An atom without the Pauli principle: 14 bosons around a charge 28

In atomic units and in the continuum, 14 bosons of unit mass around a fixed charge 28 have H = Σ (pᵢ²/2 − 28/rᵢ) + Σ 1/rᵢⱼ, with 91 pairs. Bound the lowest energy E.

Final and intermediate bounds are rounded outwards (lower ones down, upper ones up). Gaps and percentages come from the printed numbers.

1. No repulsion. All 14 can be in 1s, so E ≥ −14·28²/2 = −5488.

2. Pair projections. Let Pᵢ project particle i on e^(−28r), outside which its energy is at least −98. Two particles in e^(−28r) have ⟨r₁₂⟩ = 5/64, so by Cauchy–Schwarz 1/rᵢⱼ ≥ 12.8PᵢPⱼ. With n = Σ Pᵢ,
H ≥ −1372 − 294n + 6.4n(n − 1).
Raising n lowers this while n < 735/32, so the worst n is 14: E ≥ −1372 − 4116 + 1164.8 ≥ −4324.

3. Hulthén screening. With v = δ/(e^(δr) − 1), 14 bosons in the potential −28v have at least S = −7(28 − δ/2)² = −5488 + 196δ − 7δ²/4. A cloud with potential Q(1/r − v) turns p²/2 − 28/r into Q/28 of the screened operator plus 1 − Q/28 of the bare one, and each is filled separately. The kernel w = 1/r − v has a positive Fourier transform (Mathieu's inequality), and w(0) = δ/2. So the w-energy of 14 unit charges and a central −Q, self-energies included, isn't negative: Σ 1/rᵢⱼ ≥ QΣ w(rᵢ) − (14 + Q²)δ/4. The rows show the best Q from a scan of integers, and a few others.
Q = 7: E ≥ (1/4)S − (3/4)·5488 − (14/4 + 49/4)δ ≥ −5488 + 33.25δ − 0.4375δ², at least −4857 for δ = 38.
Q = 10: E ≥ (5/14)S − (9/14)·5488 − (14/4 + 100/4)δ ≥ −5488 + 41.5δ − 0.625δ², at least −4800 for δ = 33.
Q = 14: E ≥ (1/2)S − (1/2)·5488 − (14/4 + 196/4)δ ≥ −5488 + 45.5δ − 0.875δ², at least −4897 for δ = 26.

4. Onsager's inequality with a fitted potential. The kernel (1 − e^(−μr))/r < 1/r is positive definite, and completing its square about a potential u(r)/r with u(0) = 0 gives Σ 1/rᵢⱼ ≥ Σ u(rᵢ)/rᵢ − ½∫(u′² + u″²/μ²)dr − 7μ. Choose a positive orbital φ with the cusp 28, and read off the Φ = u/r that makes it the ground state of p²/2 − 28/r + Φ. The rows are at and near φ's optimized power.
For φ = y^0.3·e^(−23.2r) with y = 1/(1 + 16r), the level is −269.12 and Φ = 188.16y + 49.92y². Then u′ = 138.24y² + 99.84y³, u″ = −16(276.48y³ + 299.52y⁴) and dr = −dy/(16y²), so
∫u′² = (138.24²/3 + 138.24·49.92 + 0.8·49.92²)/16 ≤ 954.1, ∫u″² = 16·(0.8·138.24² + 4·138.24·49.92 + 36·49.92²/7) ≤ 891400,
and μ = 50 gives E ≥ −14·269.12 − 954.1/2 − 891400/(2·50²) − 350 ≥ −4774.
For φ = y^0.7·e^(−21r) with y = 1/(1 + 10r), the level is −220.5 and Φ = 217y + 59.5y². Then u′ = 157.5y² + 119y³, u″ = −10(315y³ + 357y⁴) and dr = −dy/(10y²), so
∫u′² = (157.5²/3 + 157.5·59.5 + 0.8·59.5²)/10 ≤ 2048, ∫u″² = 10·(0.8·157.5² + 4·157.5·59.5 + 36·59.5²/7) ≤ 755400,
and μ = 50 gives E ≥ −14·220.5 − 2048/2 − 755400/(2·50²) − 350 ≥ −4613.
For φ = y·e^(−20r) with y = 1/(1 + 8r), the level is −200 and Φ = 224y + 64y². Then u′ = 160y² + 128y³, u″ = −8(320y³ + 384y⁴) and dr = −dy/(8y²), so
∫u′² = (160²/3 + 160·64 + 0.8·64²)/8 ≤ 2757, ∫u″² = 8·(0.8·160² + 4·160·64 + 36·64²/7) ≤ 660100,
and μ = 46 gives E ≥ −14·200 − 2757/2 − 660100/(2·46²) − 322 ≥ −4657.

5. A trial state. All 14 in e^(−ζr), where ⟨1/r₁₂⟩ = 5ζ/8, have ⟨H⟩ = 7ζ² − 392ζ + 455ζ/8. At ζ = 383/16, E ≤ −14·(383/16)²/2 ≤ −4011.

Result: −4324 ≤ E ≤ −4011. Relative to the trial energy's rise above step 1, 1477, the gaps are 21.2% (pair projections), 53.4% (Onsager, Hulthén cloud) and 40.8% (Onsager, fitted orbital). The best product state has −4028 (uncertified), 296 above the lower bound and 17 below the upper. For the power 0.7, the terms in μ come to about 501, or 83.2% of that bound's gap of 602.

Second case. 14 bosons of unit mass around a fixed charge 42 have H = Σ (pᵢ²/2 − 42/rᵢ) + Σ 1/rᵢⱼ, with 91 pairs.

1. No repulsion. All 14 can be in 1s, so E ≥ −14·42²/2 = −12348.

2. Pair projections. Let Pᵢ project particle i on e^(−42r), outside which its energy is at least −441/2. Two particles in e^(−42r) have ⟨r₁₂⟩ = 5/96, so by Cauchy–Schwarz 1/rᵢⱼ ≥ 19.2PᵢPⱼ. With n = Σ Pᵢ,
H ≥ −3087 − 1323n/2 + 9.6n(n − 1).
Raising n lowers this while n < 2205/64, so the worst n is 14: E ≥ −3087 − 9261 + 1747.2 ≥ −10601.

3. Onsager's inequality with a fitted potential. The kernel (1 − e^(−μr))/r < 1/r is positive definite, and completing its square about a potential u(r)/r with u(0) = 0 gives Σ 1/rᵢⱼ ≥ Σ u(rᵢ)/rᵢ − ½∫(u′² + u″²/μ²)dr − 7μ.
For φ = y^0.2·e^(−37r) with y = 1/(1 + 25r), the level is −684.5 and Φ = 310y + 75y². Then u′ = 235y² + 150y³, u″ = −25(470y³ + 450y⁴) and dr = −dy/(25y²), so
∫u′² = (235²/3 + 235·75 + 0.8·75²)/25 ≤ 1622, ∫u″² = 25·(0.8·235² + 4·235·75 + 36·75²/7) ≤ 3591000,
and μ = 80 gives E ≥ −14·684.5 − 1622/2 − 3591000/(2·80²) − 560 ≥ −11235.
For φ = y^0.43·e^(−35.12r) with y = 1/(1 + 16r), the level is −616.7072 and Φ = 351.7056y + 78.7072y². Then u′ = 272.9984y² + 157.4144y³, u″ = −16(545.9968y³ + 472.2432y⁴) and dr = −dy/(16y²), so
∫u′² = (272.9984²/3 + 272.9984·78.7072 + 0.8·78.7072²)/16 ≤ 3206, ∫u″² = 16·(0.8·272.9984² + 4·272.9984·78.7072 + 36·78.7072²/7) ≤ 2839000,
and μ = 70 gives E ≥ −14·616.7072 − 3206/2 − 2839000/(2·70²) − 490 ≥ −11017.
For φ = y^0.9·e^(−34.8r) with y = 1/(1 + 8r), the level is −605.52 and Φ = 308.16y + 54.72y². Then u′ = 253.44y² + 109.44y³, u″ = −8(506.88y³ + 328.32y⁴) and dr = −dy/(8y²), so
∫u′² = (253.44²/3 + 253.44·54.72 + 0.8·54.72²)/8 ≤ 4710, ∫u″² = 8·(0.8·253.44² + 4·253.44·54.72 + 36·54.72²/7) ≤ 978100,
and μ = 50 gives E ≥ −14·605.52 − 4710/2 − 978100/(2·50²) − 350 ≥ −11378.

4. A trial state. All 14 in e^(−ζr), where ⟨1/r₁₂⟩ = 5ζ/8, have ⟨H⟩ = 7ζ² − 588ζ + 455ζ/8. At ζ = 607/16, E ≤ −14·(607/16)²/2 ≤ −10074.

Result: −10601 ≤ E ≤ −10074. Relative to the trial energy's rise above step 1, 2274, the gaps are 23.2% (pair projections) and 41.5% (Onsager, fitted orbital). The best product state has −10091 (uncertified). For the power 0.43, the terms in μ come to about 780, or 82.7% of that bound's gap of 943.

Third case. 14 bosons of unit mass around a fixed charge 84 have H = Σ (pᵢ²/2 − 84/rᵢ) + Σ 1/rᵢⱼ, with 91 pairs.

1. No repulsion. All 14 can be in 1s, so E ≥ −14·84²/2 = −49392.

2. Pair projections. Let Pᵢ project particle i on e^(−84r), outside which its energy is at least −882. Two particles in e^(−84r) have ⟨r₁₂⟩ = 5/192, so by Cauchy–Schwarz 1/rᵢⱼ ≥ 38.4PᵢPⱼ. With n = Σ Pᵢ,
H ≥ −12348 − 2646n + 19.2n(n − 1).
Raising n lowers this while n < 2205/32, so the worst n is 14: E ≥ −12348 − 37044 + 3494.4 ≥ −45898.

3. Onsager's inequality with a fitted potential. The kernel (1 − e^(−μr))/r < 1/r is positive definite, and completing its square about a potential u(r)/r with u(0) = 0 gives Σ 1/rᵢⱼ ≥ Σ u(rᵢ)/rᵢ − ½∫(u′² + u″²/μ²)dr − 7μ.
For φ = y^0.1·e^(−79r) with y = 1/(1 + 50r), the level is −3120.5 and Φ = 645y + 137.5y². Then u′ = 507.5y² + 275y³, u″ = −50(1015y³ + 825y⁴) and dr = −dy/(50y²), so
∫u′² = (507.5²/3 + 507.5·137.5 + 0.8·137.5²)/50 ≤ 3416, ∫u″² = 50·(0.8·507.5² + 4·507.5·137.5 + 36·137.5²/7) ≤ 29130000,
and μ = 160 gives E ≥ −14·3120.5 − 3416/2 − 29130000/(2·160²) − 1120 ≥ −47084.
For φ = y^0.2·e^(−77.4r) with y = 1/(1 + 33r), the level is −2995.38 and Φ = 728.64y + 130.68y². Then u′ = 597.96y² + 261.36y³, u″ = −33(1195.92y³ + 784.08y⁴) and dr = −dy/(33y²), so
∫u′² = (597.96²/3 + 597.96·130.68 + 0.8·130.68²)/33 ≤ 6394, ∫u″² = 33·(0.8·597.96² + 4·597.96·130.68 + 36·130.68²/7) ≤ 22660000,
and μ = 150 gives E ≥ −14·2995.38 − 6394/2 − 22660000/(2·150²) − 1050 ≥ −46686.
For φ = y^0.4·e^(−77.2r) with y = 1/(1 + 17r), the level is −2979.92 and Φ = 640.56y + 80.92y². Then u′ = 559.64y² + 161.84y³, u″ = −17(1119.28y³ + 485.52y⁴) and dr = −dy/(17y²), so
∫u′² = (559.64²/3 + 559.64·80.92 + 0.8·80.92²)/17 ≤ 9114, ∫u″² = 17·(0.8·559.64² + 4·559.64·80.92 + 36·80.92²/7) ≤ 7912000,
and μ = 100 gives E ≥ −14·2979.92 − 9114/2 − 7912000/(2·100²) − 700 ≥ −47372.

4. A trial state. All 14 in e^(−ζr), where ⟨1/r₁₂⟩ = 5ζ/8, have ⟨H⟩ = 7ζ² − 1176ζ + 455ζ/8. At ζ = 1279/16, E ≤ −14·(1279/16)²/2 ≤ −44730.

Result: −45898 ≤ E ≤ −44730. Relative to the trial energy's rise above step 1, 4662, the gaps are 25.1% (pair projections) and 42.0% (Onsager, fitted orbital). The best product state has −44747 (uncertified). For the power 0.2, the terms in μ come to about 1554, or 79.4% of that bound's gap of 1956.